A local energy with a node for a quartic-plus-octic potential on the half-line

(a) A particle on the half-line x > 0, with ψ(0) = 0, has H = −d²/dx² + V with V = x⁸/2 + 2x⁴ (ħ²/2m = 1). E₀ < E₁ < … are its levels. Bound the excited level E₁.
(b) As in (a), with V = x⁸ + 2x⁴.

Bounds are rounded outwards (lower ones down, upper ones up). Gaps and percentages come from the rounded numbers as printed.

(a) Writing ψ = xf(x) makes f a radial function in 3 dimensions, with ∇²f = f″ + 2f′/x and weight x².

Let ξ = P exp(−∫W dx) have one node in x > 0. States that vanish at ξ's node form a subspace of codimension one, on which Barta's argument works on each side, so E₁ ≥ inf U with U = Hξ/ξ = V + div W − W² + (2WP′ − ∇²P)/P and div W = W′ + 2W/x. W is chosen to cancel the pole, and primes mean d/dx.

Take P = x² − 1/2 and W = 3x. Then
  2WP′ − ∇²P = 12x² − 6 = 12(x² − 1/2)
  V + div W − W² = x⁸/2 + 2x⁴ − 9x² + 9
  U = x⁸/2 + 2x⁴ − 9x² + 21
  U − 563/40 = x⁸/2 + 2x⁴ − 9x² + 277/40 = (1/2)(x⁴ − 8/5)² + (18/5)(x² − 5/4)² + 1/50 ≥ 0
so E₁ ≥ 563/40 > 14.07.

Take P = x² − 9/16 and W = 3x³/4 + 431x/192. Then
  2WP′ − ∇²P = 3x⁴ + 431x²/48 − 6 = (3x² + 32/3)(x² − 9/16)
  V + div W − W² = x⁸/2 − 9x⁶/16 − 175x⁴/128 − 47521x²/36864 + 431/64
  U = x⁸/2 − 9x⁶/16 − 175x⁴/128 + 63071x²/36864 + 3341/192
  U − 3341/192 = (1/2)x⁴(x² − 3/2)² + (15/16)x²(x² − 319/240)² + 1259x²/23040 ≥ 0
so E₁ ≥ 3341/192 > 17.40.

Upper bound. The eigenvalues of H on any two-dimensional subspace, its Ritz values, lie above E₀ and E₁ in turn. Take φ = e^(−7x²/4) and the orthogonal χ = (x² − 3/7)φ. Matrix elements are taken as (g, Hh) = ∫(g′h′ + Vgh). Averaging over the normalized φ², ⟨xⁿ⁺²⟩/⟨xⁿ⟩ = (n + 3)/7, so ⟨x²⟩ = 3/7, ⟨x⁴⟩ = 15/49, ⟨x⁶⟩ = 15/49, ⟨x⁸⟩ = 135/343, ⟨x¹⁰⟩ = 1485/2401 and ⟨x¹²⟩ = 19305/16807. Then
  (φ, Hφ) = ⟨x⁸/2 + 2x⁴ + 49x²/4⟩ = 135/686 + 30/49 + 21/4 = 8313/1372
  (φ, Hχ) = ⟨x¹⁰/2 − 3x⁸/14 + 2x⁶ + 319x⁴/28 − 49x²/4⟩ = 1485/4802 − 405/4802 + 30/49 + 4785/1372 − 21/4 = −4443/4802
  (χ, Hχ) = ⟨x¹²/2 − 3x¹⁰/7 + 205x⁸/98 + 295x⁶/28 − 2365x⁴/98 + 49x²/4⟩ = 19305/33614 − 4455/16807 + 27675/33614 + 4425/1372 − 35475/4802 + 21/4 = 74631/33614
  ‖χ‖² = ⟨x⁴ − 6x²/7 + 9/49⟩ = 15/49 − 18/49 + 9/49 = 6/49
The Ritz values solve (E − 8313/1372)(E − 24877/1372) = 6580083/941192, so E₀ ≤ 16595/1372 − √((4141/686)² + 6580083/941192) < 5.51 and E₁ ≤ 16595/1372 + √((4141/686)² + 6580083/941192) < 18.69.

So 17.40 ≤ E₁ ≤ 18.69, a gap of 10% of the spacing E₁ − E₀ (12.6). Numerically (uncertified) E₁ ≈ 17.993. On the same scale the lower bounds 14.07 and 17.40 miss it by 31% and 4.7%, and the upper by 5.5%.

(b) Take P = x² − 1/2 and W = 3x. Then
  2WP′ − ∇²P = 12x² − 6 = 12(x² − 1/2)
  V + div W − W² = x⁸ + 2x⁴ − 9x² + 9
  U = x⁸ + 2x⁴ − 9x² + 21
  U − 119/8 = x⁸ + 2x⁴ − 9x² + 49/8 = (x² − 1)²(x⁴ + 2x² + 3) + 2(x² − 5/4)² ≥ 0
so E₁ ≥ 119/8 > 14.8.

Upper bound. Take φ = e^(−2x²) and the orthogonal χ = (x² − 3/8)φ. Averaging over the normalized φ², ⟨xⁿ⁺²⟩/⟨xⁿ⟩ = (n + 3)/8, so ⟨x²⟩ = 3/8, ⟨x⁴⟩ = 15/64, ⟨x⁶⟩ = 105/512, ⟨x⁸⟩ = 945/4096, ⟨x¹⁰⟩ = 10395/32768 and ⟨x¹²⟩ = 135135/262144. Then
  (φ, Hφ) = ⟨x⁸ + 2x⁴ + 16x²⟩ = 945/4096 + 15/32 + 6 = 27441/4096
  (φ, Hχ) = ⟨x¹⁰ − 3x⁸/8 + 2x⁶ + 61x⁴/4 − 14x²⟩ = 10395/32768 − 2835/32768 + 105/256 + 915/256 − 21/4 = −4239/4096
  (χ, Hχ) = ⟨x¹² − 3x¹⁰/4 + 137x⁸/64 + 29x⁶/2 − 887x⁴/32 + 49x²/4⟩ = 135135/262144 − 31185/131072 + 129465/262144 + 3045/1024 − 13305/2048 + 147/32 = 241467/131072
  ‖χ‖² = ⟨x⁴ − 3x²/4 + 9/64⟩ = 15/64 − 9/32 + 9/64 = 3/32
The Ritz values solve (E − 27441/4096)(E − 80489/4096) = 5989707/524288, so E₀ ≤ 53965/4096 − √((6631/1024)² + 5989707/524288) < 5.9 and E₁ ≤ 53965/4096 + √((6631/1024)² + 5989707/524288) < 20.5.

So 14.8 ≤ E₁ ≤ 20.5, a gap of 41% of the spacing E₁ − E₀ (13.8). Numerically (uncertified) E₁ ≈ 19.61. On the same scale the lower bound misses it by 35%, and the upper by 6.4%.